Entropy of ternary arrays with restricted plaquette sums

Each site of the infinite square lattice holds 0, 1 or 2, and every 2×2 block must sum to 0, 1, 2, 3, 4, 5, 6 or 7. All such arrays have weight 1. Bound κ = lim Z^(1/N), where Z sums these weights on a rectangle of N sites with free boundaries. The entropy per site is ln κ.

Bounds are rounded outwards (lower ones down, upper ones up), and the gaps between them come from the printed numbers.

Let λₙ and μₙ be the growth factors of Z per row on an open strip and on a cylinder, with rows of n sites. Building Z column by column instead uses a matrix S that is symmetric, because the weights are mirror symmetric. Rayleigh's principle for S, with half of a strip as trial vector, gives κ^(n−m) ≥ λₙ/λₘ for odd m < n, and tr Sⁿ gives κⁿ ≤ μₙ for even n (Calkin–Wilf).

Each growth factor is the top eigenvalue of a transfer matrix T. Rows equivalent under spatial symmetry or exchanging 0 with 1 form one class, as do those joined by a slash, which continue alike. Entry (i, j) sums the weights of all rows of class j that can follow one of class i. Rows that are forbidden, or that nothing can follow, are left out.

Strip of 1, on 0, 2: T = [2 1; 2 1], so λ₁ = 3.
Strip of 2, on 00/01/02, 22: T = [8 1; 8 0], so λ₂ = 4 + 2√6 ≈ 8.8990. Closing it changes nothing, so μ₂ = λ₂.
Strip of 3, on 000/001/002/010/012/020/021/202, 022, 222: T = [22 4 1; 22 2 0; 22 0 0] has the characteristic factor x³ − 24x² − 66x + 44, so λ₃ ≈ 26.434.
Cylinder of 3, on 000/001/002/012, 022, 222: T = [20 6 1; 20 4 0; 20 0 0] has the characteristic factor x³ − 24x² − 60x + 80, so μ₃ ≈ 26.175.
Strip of 4, on 0000/0001/0002/0010/0011/0012/0020/0021/0101/0102/0110/0112/0120/0121/0202/0212/2002/2012, 0022/0122/2022, 0220/0221, 0222, 2222: T = [60 12 4 4 1; 60 6 4 2 0; 60 12 0 0 0; 60 6 0 0 0; 60 0 0 0 0] maps (30, 27, 27, 25, 23) to (2355, 2120, 2124, 1962, 1800), so 1800/23 ≤ λ₄ ≤ 2124/27. Numerically, λ₄ ≈ 78.507.
Cylinder of 4, on 0000/0001/0002/0011/0012/0101/0102/0202/0212, 0022/0122, 0222, 2222: T = [56 16 8 1; 56 12 4 0; 56 8 2 0; 56 0 0 0] maps (43, 39, 36, 31) to (3351, 3020, 2792, 2408), so 3020/39 ≤ μ₄ ≤ 3351/43. Numerically, μ₄ ≈ 77.815.

Each eigenvalue lies between a Rayleigh quotient and the largest ratio (Tv)ᵢ/vᵢ of a positive vector (Collatz–Wielandt), and what follows uses those enclosures unrounded, or the exact values. The table takes the best m, and gives the least gap so far in ln κ over the entropy, Δ ≈ 1.09 per site.
n | m | κ ≥ | κ ≤ | gap/Δ | time
2 | 1 | 2.9663 | 2.9832 | 0.52% | <0.01 s
3 | 1 | 2.9683 | – | 0.46% | <0.01 s
4 | 3 | 2.96993 | 2.97007 | 0.0043% | <0.01 s
5 | 3 | 2.969969 | – | 0.0031% | <0.01 s
6 | 5 | 2.9699922 | 2.9699936 | 4.3×10⁻⁵% | <0.01 s
7 | 5 | 2.96999271 | – | 2.7×10⁻⁵% | <0.01 s
8 | 7 | 2.969993049 | 2.969993066 | 5.3×10⁻⁷% | 0.07 s

Parity matters here: λ₃/λ₂ = 2.97043 exceeds κ and μ₃^(1/3) = 2.96915 is below κ. The trial vector may also weight the states 0, 1, 2 along each side of the strip: (20, 20, 19) lifts √(λ₃/λ₁) from 2.96837 to 2.96943, and (8, 3, 5) lifts √(λ₅/λ₃) from 2.96996962 to 2.96999292.

Altogether 1.0885596124 ≤ ln κ ≤ 1.0885596182. With activities exp(∓0.0002) for state 2, μ₈ gives κ ≤ 2.969809675 and κ ≤ 2.970176488. By convexity, with κ ≥ 2.969993049, its share ρ of the sites obeys 0.308720 ≤ ρ ≤ 0.308812.